Certified bond orders and spin correlations of [3]dendralene in the Hubbard model

The molecule is C₆H₈, with the SMILES C=CC(=C)C=C. Its six carbons, numbered in that order, have one π orbital each, and the five bonds are 1–2–3–4, 5–6 and 3–5. The Hamiltonian is H = −t Σ hᵢⱼ + U Σ nᵢ↑nᵢ↓, where hᵢⱼ = Σσ (c†ᵢσ cⱼσ + h.c.) hops along a bond. Here t = 1 and U = 4, so energies are in units of t.

Consider the lowest state of this finite lattice model with six π electrons and total spin S = Sᶻ = 0, or the equal mixture if there are several. We bound its expectation values of nine local operators X, such as h₁₂, n₄↑n₄↓ and S₁·S₂. A bond's order is ⟨hᵢⱼ⟩/2.

Bounds are rounded outwards (lower ones down, upper ones up). Ratios and percentages come from the printed numbers.

The Hückel levels are ±1.932, ±1 and ±0.518, so six free electrons close a shell below a gap of 1.036. Atom by atom, the frontier orbitals are (0.44, 0.23, −0.33, −0.63, 0.23, 0.44) at −0.518 and (0.44, −0.23, −0.33, 0.63, −0.23, 0.44) at 0.518. A Lanczos vector of spin 0 over 400 determinants shows that the lowest singlet has ⟨H⟩ ≤ −3.0692, against −2.3435 for the best determinant found, a correlation energy of 0.7257. So that singlet's ⟨X⟩ lies between the least and greatest values over all moments that obey its ceiling on ⟨H⟩, make ⟨A†B⟩ a positive semidefinite matrix, and have ⟨A†Z⟩ = 0 for Z = Σnᵢ − 6 and the total Sᶻ and S⁺. They are also invariant under spin rotations, particle–hole conjugation and the symmetry (1↔6, 2↔5). A and B run over 1, cᵢσ, nᵢ, nᵢ↑nᵢ↓, cᵢ↑cᵢ↓ and the spins Sᵢ and the families below, together with adjoints, spin-rotated images and i ↔ j.

level | added | moments | ⟨H⟩ ≥ | room under the ceiling | room/correlation energy | seconds for all X
1 | nᵢ↓cᵢ↑ on the 6 atoms | 56 | −3.4312 | 0.3620 | 50% | 0.6
2 | Sᶻᵢcⱼ↑ + S⁻ᵢcⱼ↓ on the 5 bonds; Sᶻᵢcₖ↑ + S⁻ᵢcₖ↓ on the 5 pairs i, k two bonds apart | 130 | −3.0984 | 0.0292 | 4.0% | 0.9
3 | c†c and cc on all 15 pairs (the D, Q and G conditions); nᵢcⱼ↑ on the 5 bonds; c†ⱼ↓cᵢ↑cᵢ↓ on the 5 bonds; the spin-½ parts of c†cc, one factor per atom, on the 5 connected triples | 411 | −3.0743 | 0.0051 | 0.70% | 4.9
4 | stationarity conditions, ⟨[H, A†B]⟩ = 0, true of any eigenstate, for A and B of the form cᵢ↑ or nᵢ↓cᵢ↑ | 411 | −3.0736 | 0.0044 | 0.61% | 4.7

Each end of each interval on ⟨X⟩ has its own verified certificate.

X | free electrons | level 1 | level 2 | level 3 | level 4 | symmetry-averaged trial state
h₁₂ | 1.816 | [0.67, 1.70] | [1.15, 1.46] | [1.255, 1.382] | [1.300, 1.336] | 1.324
h₂₃ | 0.816 | [0.35, 1.23] | [0.53, 0.86] | [0.597, 0.729] | [0.635, 0.689] | 0.653
h₃₄ | 1.633 | [0.26, 1.71] | [0.95, 1.42] | [1.123, 1.311] | [1.185, 1.249] | 1.228
h₁₂ − h₂₃ | 1.000 | [−0.39, 1.19] | [0.35, 0.87] | [0.549, 0.761] | [0.613, 0.700] | 0.671
n₃↑n₃↓ | 0.250 | [0.035, 0.234] | [0.088, 0.145] | [0.1042, 0.1279] | [0.1143, 0.1177] | 0.1159
n₄↑n₄↓ | 0.250 | [0.002, 0.173] | [0.044, 0.100] | [0.0599, 0.0833] | [0.0684, 0.0735] | 0.0717
S₁·S₂ | −0.309 | [−0.71, 0.71] | [−0.594, −0.485] | [−0.5754, −0.5330] | [−0.5646, −0.5449] | −0.5578
S₂·S₃ | −0.062 | [−0.68, 0.68] | [−0.228, −0.081] | [−0.178, −0.116] | [−0.165, −0.129] | −0.141
S₂·S₄ | 0.000 | [−0.71, 0.71] | [0.027, 0.141] | [0.0823, 0.1216] | [0.0898, 0.1168] | 0.1035

Level 1 proves that the interaction lowers ⟨n₄↑n₄↓⟩ and that the interaction lowers ⟨n₃↑n₃↓⟩. Level 2 proves that bond 1–2 has a higher order than 2–3, that the interaction lowers ⟨S₁·S₂⟩ and that the spins on atoms 2 and 4 are ferromagnetically correlated. Subtracting level 4's intervals of h₁₂ and h₂₃ would give [0.611, 0.701], 1.03 times as wide as bounding the difference itself. Stationarity narrows the intervals by 31% for S₂·S₄ up to 86% for n₃↑n₃↓.

A worse trial state raises the ceiling. At level 3 the interval for h₂₃ then grows like this:

ceiling raised by | room | interval | width/√room
0 | 0.0051 | [0.597, 0.729] | 1.8
0.005 | 0.0101 | [0.570, 0.755] | 1.8
0.02 | 0.0251 | [0.517, 0.807] | 1.8
0.08 | 0.0851 | [0.396, 0.923] | 1.8

From the first row to the third, the width goes as the room to the power 0.49, near the ½ expected if the least energy at fixed ⟨X⟩ is quadratic in ⟨X⟩.